Jaynes–Cummings–Hubbard model on the diamond lattice at filling 1

Each site of the infinite diamond lattice holds any number of photons a, and one two-level atom with lowering operator σ, so that n = a†a + σ†σ counts excitations. A site has 4 neighbours.
H = −Σ_⟨ij⟩ K_ij + Σ u_i, with K_ij = a_i†a_j + h.c. and u = −12(a†σ + σ†a).
Bound e, the lowest energy per site at mean density ⟨n⟩ = 1.

Bounds and percentage ranges are rounded outwards (lower ends down, upper ends up). Gaps and other percentages come from the printed numbers.

Anderson's bound writes H as a sum of overlapping cluster Hamiltonians h, each at least its lowest level. A chemical potential handles the density: replacing u by v = u + 10n shifts e by 10. Each h conserves N = Σ n, so small N can be diagonalized (levels at or near the minimum are rounded down, to certified floors). For the tail of large N, h is bounded by a sum of one-site floors, since ±K_ij ≤ n_i + n_j, and a tangent to the lower polariton, −12√n, gives u ≥ −9 − 4n.
A bond has h = −K₁₂ + ¼(v₁ + v₂). On |σ, σ⟩, |a, σ⟩, |a, a⟩, |aσ, 0⟩, |a², 0⟩ (symmetrized) it is [5, −3√2, 0, 0, 0; −3√2, 5, −3√2, −1, 0; 0, −3√2, 5, 0, −2; 0, −1, 0, 5, −3√2; 0, 0, −2, −3√2, 5]. For N = 0…5 the lowest levels are 0, −1.041, −1.6539, −1.58, −1.258, −0.786. For whole n the floor is 0.5n − 2.25 ≥ 0.49n − 2.25 on each end, so h ≥ 0.49N − 4.5, which is at least −1.56 from N = 6 on. So e ≥ −10 + 2 × (−1.6539) ≥ −13.308.

For the star of bonds around a site, let h be 0.58u + 6.16n at the centre, plus the mean of 0.42u + 4.9n − 2K over its 4 neighbours. For N = 0…8 the lowest levels are 0, −1.109, −1.463, −1.705, −1.848, −1.8804, −1.766, −1.552, −1.267, and none is below −0.928 from there to N = 23. For whole n the floor is 1.84n − 5.22 ≥ 0.3n − 5.22 on the centre and 0.305n − 0.945 ≥ 0.3n − 0.945 on each of 4 tips, so h ≥ 0.3N − 9, which is at least −1.8 from N = 24 on. The stars add up to H with u replaced by u + 11.06n, so e ≥ −11.06 − 1.8804 ≥ −12.941.

Trial states bound e from above. The best Gutzwiller product of one-site states that was found has probabilities P(0), P(1), … ≈ 0.188, 0.641, 0.154, 0.016, 0.001, <0.001, … with |⟨a⟩| = 0.73 and |⟨σ⟩| = 0.42. From its unrounded amplitudes, on-site energy −10.597 and hopping −2.132 give e ≤ −12.729. Products of clusters of 2 sites, holding 1/4 of the bonds, give −12.741. Those of 3 sites, holding 1/3 of the bonds, give −12.746.

In the table, a cluster's bonds first have equal weights within a class, each with its share of its ends. Then each u, n and bond gets its own weight. The chemical potential is optimized for every entry. Sectors up to the listed N are certified one by one, on symmetric states, which hold the lowest level by Perron–Frobenius. Gaps from the reweighted bounds to −12.746 are relative to T = 2.12, the size of the hopping energy in the cluster product.
clusters | sites | N ≤ | states in the largest sector | e ≥ (equal) | e ≥ (reweighted) | gap | seconds
bonds | 2 | 18 | 37 | −13.308 | −13.308 | 27% | 0.06
pairs of adjacent bonds | 3 | 10 | 211 | −13.117 | −13.104 | 17% | 0.3
stars | 5 | 23 | 20084 | −12.950 | −12.941 | 9.2% | 6

Once averaged over the lattice's symmetries, a state has the same ⟨n⟩, ⟨u⟩ and ⟨K⟩ throughout each class, and reweighting exploits that. The optimum of the equally weighted stars has these uncertified averages:
part | averages | its best share of the class's u or K
α: 1 site of degree 4 | ⟨n⟩ = 1.00, ⟨u⟩ = −10.76 | 0.58
β: 4 sites of degree 1 | ⟨n⟩ = 1.00, ⟨u⟩ = −10.99 | 0.42
4 bonds α–β | ⟨K⟩ = 1.04 | 1.00
After reweighting, ⟨u⟩ = −10.84 on sites and ⟨K⟩ = 1.05 on bonds. Leaving the weights of n or of u unoptimized gives −12.946 or −12.950. With all weights free, also making equivalent sites agree on every P(n) up to n = 4 gives −12.939. At the reweighted optimum (−12.941) the 5-site cluster has N = 5, and P(n) ≈ 0.156, 0.697, 0.138, 0.009, <0.001, … on a site of degree 4, against 0.184, 0.648, 0.152, 0.015, 0.001, <0.001, … in the cluster product. Thus −12.939 ≤ e ≤ −12.746, and the Gutzwiller bound is too high by 0.80% to 10% of T.

With the hopping scaled by s, using reweighted pairs of adjacent bonds:
s | e ≥ | Gutzwiller e ≤
1/4 | −12.061 | −12.000
1/2 | −12.265 | −12.002
3/4 | −12.623 | −12.257
5/4 | −13.667 | −13.303
3/2 | −14.287 | −13.937
2 | −15.636 | −15.317
As e is concave in s, the true hopping energy at s = 1 is at least (−15.636 + 12.746)/1 = −2.89 and at most (−12.746 + 12.265)/0.5 = −0.962.